Limits on short-range order in an alloy on the strained honeycomb lattice

The infinite strained honeycomb lattice has sites (0,0), (0,2), repeated with periods (1,3) and (−1,3), with metric R² = 4x² + y². A fraction θ of the sites hold solute atoms (n = 1), and the rest host atoms (n = 0). Each symmetry class of pairs has a mean P = ⟨nᵢnⱼ⟩ and a Warren–Cowley parameter α = (P − θ²)/(θ − θ²).

class | R² | example | pairs per site
1 | 4 | (0,0) to (0,2) | 1/2
2 | 5 | (1,−1) to (0,0) | 1
3 | 13 | (0,0) to (1,3) | 2
4′ | 16 | (0,−4) to (0,0) | 1/2

Bound α₄′ from both sides, over all arrangements with (θ, α₁, α₂, α₃) = (1/4, 0.15, 0.3, −0.1), (1/3, 0.3, 0.4, 0.7), (1/2, 0.8, 0.7, 0.6), (1/2, 0.1, −0.7, −0.35) or (2/5, −0.6, −0.5, −0.05).

An inequality that holds in every state of a small cluster can be averaged over all the cluster's symmetry images. That makes it a linear constraint on the moments (θ, P₁, P₂, P₃, P₄′) in any configuration, periodic or not. Below, a, b, c, … are the values on a cluster's sites, in order, and brackets give the classes of their pairs. Coexisting domains of periodic structures attain any weighted mean of their moments.

For (1/4, 0.15, 0.3, −0.1), P = (1 + 3α)/16.
Trivially P₁ ≥ 0, so α₁ ≥ −1/3. Let I be the pure host, with moments (0, 0, 0, 0, 0). Let II be solute atoms only where y ≡ 0, 5 mod 9 (6-site cell), with moments (1/3, 0, 0, 0, 1/3). The mixture (1/4) I + (3/4) II attains it.
On the pair a (0,0), b (0,2) [in class 1], L₁ = ⟨b(1−a)⟩ = θ − P₁ ≥ 0.
P₁ = θ − L₁ ≤ 1/4, so α₁ ≤ 1. Let III be the pure solute, with moments (1, 1, 1, 1, 1). The mixture (3/4) I + (1/4) III attains it.

Now fix α₁ = 0.15, so that P₁ = 29/320.
Trivially P₂ ≥ 0, so α₂ ≥ −1/3. Let IV be solute atoms only where x ≡ 0 mod 2 (4-site cell), with moments (1/2, 1/2, 0, 0, 1/2). The mixture (109/320) I + (153/320) II + (29/160) IV attains it.
On (1,−1), (0,0) [in class 2], L₂ = ⟨a(1−b)⟩ = θ − P₂ ≥ 0.
P₂ = θ − L₂ ≤ 1/4, so α₂ ≤ 1. Let V be solute atoms only where y ≡ 0, 5 mod 6 (4-site cell), with moments (1/2, 0, 1/2, 0, 0). The mixture (189/320) I + (51/160) V + (29/320) III attains it.

Now fix α₂ = 0.3, so that P₁ = 29/320 and P₂ = 19/160.
Trivially P₃ ≥ 0, so α₃ ≥ −1/3. The mixture (147/320) I + (39/320) II + (19/80) V + (29/160) IV attains it.
On the triangle a (1,−1), b (0,0), c (0,2) [bc in class 1; ab in 2; ac in 3], the integer N = b+c−a has ⟨N⟩ = θ and ⟨N²⟩ = 3θ + 2P₁ − 2P₂ − 2P₃, so N(N−1) ≥ 0 gives L₃ = θ + P₁ − P₂ − P₃ ≥ 0.
P₃ = θ + P₁ − P₂ − L₃ ≤ 71/320, so α₃ ≤ 17/20. Let VI be solute atoms only where y ≡ 0 mod 3 (2-site cell), with moments (1/2, 0, 0, 1/2, 0). The mixture (189/320) I + (21/80) VI + (9/160) V + (29/320) III attains it.

Now fix α₃ = −0.1, so that P₁ = 29/320, P₂ = 19/160 and P₃ = 7/160.
Trivially P₄′ ≥ 0, so α₄′ ≥ −1/3. Let VII be solute atoms only where y ≡ 0, 2 mod 9 (6-site cell), with moments (1/3, 1/3, 0, 0, 0). Let VIII be solute atoms only where 3x − y ≡ 0, 10 mod 12 (4-site cell), with moments (1/2, 1/2, 1/4, 1/4, 0). The mixture (33/80) I + (21/80) VII + (27/320) VI + (15/64) V + (1/160) VIII attains it.
On (1,−1), (0,0), (1,3) [ab in 2; bc in 3; ac in 4′], (b+c−a)(b+c−a−1) ≥ 0 gives L₄ = θ − P₂ + P₃ − P₄′ ≥ 0.
P₄′ = θ − P₂ + P₃ − L₄ ≤ 7/40, so α₄′ ≤ 3/5. The mixture (147/320) I + (81/320) II + (3/20) V + (3/32) IV + (7/160) III attains it. These bounds on α₄′ span 70% of a lone pair's range, −1/3 to 1.

For (1/3, 0.3, 0.4, 0.7), P = (1 + 2α)/9, so P₁ = 8/45, P₂ = 1/5 and P₃ = 4/15.
On the sites of L₄, (a−b+c)(a−b+c−1) ≥ 0 gives L₅ = θ − P₂ − P₃ + P₄′ ≥ 0.
P₄′ = P₂ + P₃ + L₅ − θ ≥ 2/15, so α₄′ ≥ 1/10. The mixture (7/15) I + (2/9) VI + (4/45) V + (4/45) VIII + (2/15) III attains it.
On the sites of L₄, (a+b−c)(a+b−c−1) ≥ 0 gives L₆ = θ + P₂ − P₃ − P₄′ ≥ 0.
P₄′ = θ + P₂ − P₃ − L₆ ≤ 4/15, so α₄′ ≤ 7/10. Let IX be solute atoms only where x + y ≡ 0 mod 4 (4-site cell), with moments (1/2, 0, 1/4, 1/4, 1/2). The mixture (7/15) I + (2/15) II + (2/15) VI + (4/45) IX + (8/45) III attains it. These bounds on α₄′ span 40% of a lone pair's range, −1/2 to 1. They rule out α₄′ = 0.

For (1/2, 0.8, 0.7, 0.6), P = (1 + α)/4, so P₁ = 9/20, P₂ = 17/40 and P₃ = 2/5.
P₄′ = P₂ + P₃ + L₅ − θ ≥ 13/40, so α₄′ ≥ 3/10. The mixture (13/40) I + (1/40) VI + (3/40) V + (1/4) VIII + (13/40) III attains it.
P₄′ = θ − P₂ + P₃ − L₄ ≤ 19/40, so α₄′ ≤ 9/10. The mixture (3/8) I + (3/40) II + (1/20) V + (1/10) IV + (2/5) III attains it. These bounds on α₄′ span 30% of a lone pair's range, −1 to 1. They rule out α₄′ = 0.

For (1/2, 0.1, −0.7, −0.35), P = (1 + α)/4, so P₁ = 11/40, P₂ = 3/40 and P₃ = 13/80.
On the sites of L₄, (a+b+c−1)(a+b+c−2) ≥ 0 gives L₇ = 1 − 3θ + P₂ + P₃ + P₄′ ≥ 0.
P₄′ = 3θ + L₇ − 1 − P₂ − P₃ ≥ 21/80, so α₄′ ≥ 1/20. The mixture (5/16) VI + (11/80) V + (21/40) IV + (1/40) VIII attains it.
P₄′ = θ + P₂ − P₃ − L₆ ≤ 33/80, so α₄′ ≤ 13/20. The mixture (3/80) II + (7/40) VI + (1/4) IX + (21/40) IV + (1/80) III attains it. These bounds on α₄′ span 30% of a lone pair's range, −1 to 1. They rule out α₄′ = 0.

For (2/5, −0.6, −0.5, −0.05), P = (4 + 6α)/25, so P₁ = 2/125, P₂ = 1/25 and P₃ = 37/250.
On a (1,−1), b (0,0), c (0,2), d (1,3) [bc in 1; ab, cd in 2; ac, bd in 3; ad in 4′], N = a+b+c+d has ⟨N⟩ = 4θ and ⟨N²⟩ = 4θ + 2P₁ + 4P₂ + 4P₃ + 2P₄′, so (N−1)(N−2) ≥ 0 gives L₈ = 1 − 4θ + P₁ + 2P₂ + 2P₃ + P₄′ ≥ 0.
P₄′ = 4θ + L₈ − 1 − P₁ − 2P₂ − 2P₃ ≥ 26/125, so α₄′ ≥ 1/5. The mixture (147/250) II + (3/250) VII + (37/125) VI + (2/25) V + (3/125) IV attains it.
P₄′ = θ + P₂ − P₃ − L₆ ≤ 73/250, so α₄′ ≤ 11/20. The mixture (153/250) II + (27/125) VI + (18/125) IX + (3/125) IV + (1/250) III attains it. These bounds on α₄′ span 21% of a lone pair's range, −2/3 to 1. They rule out α₄′ = 0.

The searches whose results were kept took under 0.01 s, with candidate clusters and inequalities already listed.